Sum-rule bounds on the Van Vleck susceptibility of cyanoacetylene

Cyanoacetylene, HCCCN, is linear, in the order H–C–C′–C″–N along z. It has C–H = 1.08 Å, C–C′ = 1.21 Å, C′–C″ = 1.38 Å and C″–N = 1.16 Å. Ĥ is the Coulomb Hamiltonian of 10 electrons (16 more are frozen) in 10 orbitals: 9σ² 1π⁴ 2π⁴ of Hartree–Fock (RHF) in aug-cc-pVDZ, and the 5 virtual combinations spanning their coupled response to a magnetic field along x. Its rounded integrals define a finite-basis problem, not the continuum one. Energies are in Eh, with totals counted from E(RHF) = −168.566 Eh. The Fock levels are 9σ −0.591 (92% on N), 1π −0.547 (39% on C″), 2π −0.428 (37% on C), v₁ 0.316, v₂ 0.422, v₃ 0.563, v₄ 0.660 and v₅ 0.804. Percentages are uncertified weights of orbitals on atoms and, below, of vectors in excitations i → a of the RHF determinant (only the largest are listed).

ψ is the lowest of 4936 ¹A₁ states (in C₂v). An excited state n, at ω above it, has strength s = |⟨n|L_x|ψ⟩|², with the electrons' angular momentum taken about the centre of nuclear charge. Bound ξ_xx = ½Σs/ω in atomic units, from the sums m_k = Σsωᵏ, which are expectation values in ψ, and a sharp floor under ω. Bounds are rounded outwards. Widths are taken from the printed bounds; other table entries, intermediate steps and diagnostics use unrounded values.

L_x takes ψ into 4836 excited ¹B₂ states, as 27% 9σ → v₁, 19% 2π → v₂ and 18% 1π → v₄. The lowest (91% 9σ → v₁) has ω ≥ Δ = 0.535. Both ψ and Δ come from an untimed diagonalization, and are then verified. The sums are m₀ = 36.8548, m₁ = 29.6474, m₂ = 25.2399 and m₃ = 22.6208. Putting every ω at Δ gives Unsöld's ξ_xx ≤ ½m₀/Δ = 18.427/0.535 ≈ 34.5. The mean is a₁ = m₁/m₀ = 0.80444, so by convexity ξ_xx ≥ 18.427/0.80444 ≈ 22.9. With the variance b₁² = m₂/m₀ − a₁² ≈ 0.03773, the worst case is a 2×2 matrix with elements a₁, b₁ and a* that has one level at Δ. That needs a* = 0.535 + 0.03773/(0.80444 − 0.535) ≈ 0.6750, so ξ_xx ≤ 18.427/(0.80444 − 0.03773/0.6750) ≈ 24.7. From m₃ the true element is a₂ ≈ 0.8619, and 18.427/(0.80444 − 0.03773/0.8619) ≈ 24.22 is a lower bound again. In general the sums through m_2k fix k Lanczos steps, and ξ_xx = ½m₀/(a₁ − b₁²/(a₂ − b₂²/…)). As the derivatives of 1/ω alternate in sign, this is too low when cut off after a_k (Gauss), and too high when closed by the a* that puts a pole at Δ (Radau):
k | a_k | b_k | a* | ξ_xx ≥ | ≤ | width/middle
1 | 0.8044 | 0.1942 | 0.6750 | 22.9 | 24.7 | 7.6%
2 | 0.8619 | 0.2385 | 0.8393 | 24.22 | 24.35 | 0.54%
3 | 1.551 | 0.7505 | 1.326 | 24.287 | 24.313 | 0.11%
4 | 1.858 | 0.7265 | 1.529 | 24.3034 | 24.3084 | 0.021%

The 4 steps take 120 ms. At k = 2, Gauss puts the rounded strengths 21.12 at 0.637 and 15.73 at 1.029, and Radau 8.98 at 0.535, 21.80 at 0.818 and 6.07 at 1.152. The uncertified spectrum's main lines are 4.96 at 0.536 (91% 9σ → v₁), 5.36 at 0.602 (84% 2π → v₂) and 7.33 at 0.727 (38% 1π → v₂). Radau's pole at Δ gives 34% of its bound, and the real level 19% of ξ_xx. The upper side has 31% of the unrounded slack.

For comparison, coupled Hartree–Fock with all electrons and all of aug-cc-pVDZ gives ξ_xx = 42.2 (uncertified).